Zero-point isotope shift between ¹³³Cs³²S and ¹³³Cs³⁴S

The ²Π state of ¹³³Cs³²S, not rotating and with electron spin ignored, is modelled in cm⁻¹ on the whole line by

H = −0.654101 d²/dx² + V, V = 13970y² − 500y³ + 1500y⁴ − 300y⁵, y = 1 − e⁻ˣ < 1.

Here x = 1(r − 3.104) for a bond length r in Å, and the reduced mass 25.7722 u gives the kinetic coefficient K = 0.654101. V was fitted to CCSD(T)/def2-TZVPP energies from 2.81 to 3.55 Å (rms error 1 cm⁻¹ about its unrounded minimum) and made to keep a single well outside that range; the rounded numbers define H.

For ¹³³Cs³⁴S (reduced mass 27.0535 u) V is the same and K = 0.623122. With E(K) the lowest eigenvalue, bound Δ = E(0.654101) − E(0.623122), and the rms spread of r in ¹³³Cs³²S. All claims are about this model, not about experiment.

Bounds, including derived ones and any figure marked "at least", are rounded outwards (lower ones down, upper ones up). Percentages of Δ come from the printed bounds, and ⟨V⟩ is the printed upper bound less the kinetic energy.

Sturm's theorem gives V ≥ 13926y², a Morse curve, so at each K used below

E(K) ≥ √(13926K) − K/4.

This is 95.277 for ¹³³Cs³²S and 92.997 for ¹³³Cs³⁴S. The state exp(−px − be⁻ˣ) has kinetic energy Kp/2. For ¹³³Cs³²S, p = 145.77 and b = 146.3 give 47.674151 and ⟨V⟩ ≈ 47.800334, so E ≤ 95.474485, with energy variance 0.08142. For ¹³³Cs³⁴S, p = 149.47 and b = 150 give 46.569023 and ⟨V⟩ ≈ 46.619913, so E ≤ 93.188936, with energy variance 0.07947. From V ≥ 13900y², the next levels are at least 284.5 and 277.7. Temple's inequality subtracts 0.08142/189.03 and 0.07947/184.51, leaving the lower bounds 95.474053 and 93.188505.

Subtracting gives 2.08 ≤ Δ ≤ 2.48 with the Morse bound. But H is linear in K, so E(K) is concave, and the slope Δ/0.030979 lies between those of chords reaching a distance h further out on either side, to fictitious masses. Errors in E are then multiplied by 0.030979/h, while curvature costs more as h grows. With h = 0.09, the Morse formula gives E(0.744101) ≥ 101.609 and E(0.533122) ≥ 86.03, so

(101.609 − 95.474485)/0.09 ≤ Δ/0.030979 ≤ (93.188936 − 86.03)/0.09, or 2.11 ≤ Δ ≤ 2.47.

The table repeats this with three grades of bound on E, each also calculated at the fictitious masses. The last multiplies the trial state by a sextic in y (4 ms per mass), which gives [95.4743524, 95.4743525] and [93.1887911, 93.1887912] for the two real ones.

Δ from | Morse | Temple | Temple, 7 functions
subtraction | [2.08, 2.48] | [2.28511, 2.28598] | [2.2855612, 2.2855614]
h = 0.3 | [2.01, 2.71] | [2.04, 2.70] | [2.04, 2.70]
h = 0.09 | [2.11, 2.47] | [2.18, 2.41] | [2.18, 2.41]
h = 0.02 | [1.92, 2.63] | [2.240, 2.334] | [2.241, 2.333]
h = 0.006 | [1.2, 3.4] | [2.250, 2.322] | [2.252, 2.320]
h = 0.001 | [−4, 9] | [2.243, 2.328] | [2.257, 2.315]

With the Morse bound, chords at h = 0.09 narrow the width from 18% of Δ to 16%. With Temple's, subtraction (0.038% of Δ) beats the best chords (3.2%, at h = 0.006). With 7 functions, subtraction (8.8×10⁻⁶% of Δ) beats the best chords (2.5%, at h = 0.001). The table's best ends give 2.2855612 ≤ Δ ≤ 2.2855614 cm⁻¹. The harmonic rule √13970·(√0.654101 − √0.623122) = 2.29113 is too high by at least 0.0055; less the Morse term 0.030979/4 it is 2.28339, too low by at least 0.0021.

The slope dE/dK is ⟨−d²/dx²⟩. Chords to K = 0.654101 ± 0.0007, with 11 functions, put it between 72.871 and 72.912, so Heisenberg's inequality gives Var x ≥ 1/(4·72.912). In the other direction, the sum rule Σₙ(Eₙ − E₀)|x₀ₙ|² = 0.654101 gives Var x ≤ 0.654101/(E₁ − E₀). From V ≥ 13960(y − 0.0002)² − 1, E₂ ≥ 472, and Lehmann's method with 10 functions proves E₁ − E₀ ≥ 190.011. Dividing by the scale 1 Å⁻¹, the rms spread of r in ¹³³Cs³²S lies in [5.855, 5.868] pm. A grid solution has 5.862 pm, with 0.37% of the sum rule beyond n = 1 (both uncertified). The harmonic value 5.84921 pm is too low by at least 0.0057 pm.

Gaps and ratios use the printed bounds unless stated. Intermediate decimals and uncertified values are each rounded from full precision, but the Morse term is subtracted from the harmonic rule as printed.